Effective mass along ∇x from the ground state's density, in a tetragonal lattice with space group P4₃2₁2

In the infinite continuum, H = −∇² + (∇²√ρ)/√ρ has ground state √ρ, where

ρ = 1 + 0.15 C₁ + 0.25 C₂
C₁ = sin x cos z − sin x sin z + sin y cos z + sin y sin z
C₂ = cos x cos 2z + cos y cos 2z

The coordinates are the phases of the reciprocal basis vectors, in which ∇² = ∂x² + ∂y² + 0.75∂z². For small k along ∇x the lowest band is φ|k|². Bound φ = m/m*, which is also a mean-field condensate's superfluid fraction at this density.

Bounds are rounded outwards (lower ones down, upper ones up). Percentages come from the printed numbers.

For periodic u, the state √ρ exp(iκ(x + u)) has energy κ²J, where J = ⟨ρ|∇(x + u)|²⟩ is a mean over the cell. The best u is exact to order κ², so φ = min J. Subdividing the cell proves 0.41 ≤ ρ ≤ 1.59, so φ ≥ 0.41. By Cauchy–Schwarz, any conserved current also gives a lower bound. A uniform one gives φ ≥ 1/⟨1/ρ⟩ ≥ 0.93, and straight streamlines (Leggett) the mean of each line's harmonic mean, φ ≥ 0.97. At fixed x, ρ averages to 1, so no u(x) improves on φ ≤ 1.

Any u has a residual r = ∇·ρ∇(x + u), and correcting it would lower J by exactly ⟨r (−∇·ρ∇)⁻¹ r⟩. Replacing ρ there by its extremes puts the minimum between J − R/0.41 and J − R/1.59, where R = ⟨r (−∇²)⁻¹ r⟩. These 16 waves are needed, with −∇²f = tf:

wave | t | mean square
f₁ = cos x cos z − cos x sin z | 1.75 | 1/2
f₂ = sin x cos 2z | 4 | 1/4
f₃ = cos z + sin z | 0.75 | 1
f₄ = sin x cos y | 2 | 1/4
f₅ = cos(x + y) cos z + cos(x − y) sin z | 2.75 | 1/2
f₆ = cos(x + y) sin z + cos(x − y) cos z | 2.75 | 1/2
f₇ = sin 2x | 4 | 1/2
f₈ = cos 2x cos z + cos 2x sin z | 4.75 | 1/2
f₉ = cos x sin y cos 2z | 5 | 1/8
f₁₀ = cos 3z − sin 3z | 6.75 | 1
f₁₁ = sin 2x sin 2z | 7 | 1/4
f₁₂ = cos(x + y) cos 3z − cos(x − y) sin 3z | 8.75 | 1/2
f₁₃ = cos(x + y) sin 3z − cos(x − y) cos 3z | 8.75 | 1/2
f₁₄ = cos 2x cos 3z − cos 2x sin 3z | 10.75 | 1/2
f₁₅ = sin x cos y cos 4z | 14 | 1/8
f₁₆ = sin 2x cos 4z | 16 | 1/4

∇x·∇C₁ = f₁ and ∇x·∇C₂ = −f₂. So u = 0 has r = 0.15 f₁ − 0.25 f₂ and R = 0.15²×(1/2)/1.75 + 0.25²×(1/4)/4 ≈ 0.01033, giving 0.974 ≤ φ ≤ 0.994. Next vary u in f₁ and f₂.

−∇·(C₁∇f₁) = f₇ + (5/2) f₉ − (7/4) f₁₁
−∇·(C₂∇f₁) = −(3/16) f₃ + (1/16) f₅ + (1/16) f₆ + (5/16) f₈ + (9/16) f₁₀ + (13/16) f₁₂ − (13/16) f₁₃ + (17/16) f₁₄
−∇·(C₁∇f₂) = (3/8) f₃ − (5/8) f₅ + (5/8) f₆ − (7/8) f₈ + (9/8) f₁₀ − (11/8) f₁₂ − (11/8) f₁₃ − (13/8) f₁₄
−∇·(C₂∇f₂) = (1/2) f₄ + (1/2) f₇ + (7/2) f₁₅ + 2 f₁₆

With coefficients c₁ and c₂, J = 1 − 0.15 c₁ + 0.125 c₂ + 0.875 c₁² + c₂². Near its minimum, u = 0.086 f₁ − 0.062 f₂ has J ≈ 0.989666 and
r = −0.0005 f₁ − 0.002 f₂ + 0.00751875 f₃ + 0.00775 f₄ − 0.00715625 f₅ + 0.00446875 f₆ − 0.00515 f₇ − 0.01485625 f₈ − 0.03225 f₉ − 0.00163125 f₁₀ + 0.022575 f₁₁ − 0.03025625 f₁₂ + 0.00468125 f₁₃ − 0.03795625 f₁₄ + 0.05425 f₁₅ + 0.031 f₁₆.
Then R ≈ 0.000329 (its largest parts being 23% from f₃, 20% from f₁₄ and 16% from f₁₂), so 0.98886 ≤ φ ≤ 0.98946. The best u has the symmetry of ∇x·∇ρ, and all such waves up to a cutoff give:

symmetrized waves in u | J ≤ | φ ≥ | φ ≤ | width/(1 − φ) | time
10 with t ≤ 4 | 0.98957 | 0.98898 | 0.98942 | 4.1% | 0.9 ms
23 with t ≤ 7 | 0.98950 | 0.98907 | 0.98939 | 3.0% | 4 ms
51 with t ≤ 11.75 | 0.989363 | 0.989235 | 0.989331 | 0.90% | 1 ms
114 with t ≤ 20 | 0.9893123 | 0.9892989 | 0.9893089 | 0.094% | 7 ms
256 with t ≤ 35.75 | 0.98930658 | 0.98930559 | 0.98930633 | 0.0069% | 9 ms
426 with t ≤ 50 | 0.98930619 | 0.98930604 | 0.98930615 | 0.0010% | 34 ms

So 1.01080944 ≤ m*/m ≤ 1.01080956. Second order in ρ − 1 gives 1 − 0.01033, which is provably too high, by about 3.4% of 1 − φ. Along ∇z, φ lies in [0.9653, 0.9654], so that direction is heavier.

Changing the modulation gives:

ρ | second order | certified φ
1 + 0.075 C₁ + 0.125 C₂ | 0.9974 | [0.9973, 0.9974]
1 + 0.25 C₂ | 0.9961 | [0.9960, 0.9961]
1 + 0.15 C₁ | 0.9936 | [0.9935, 0.9936]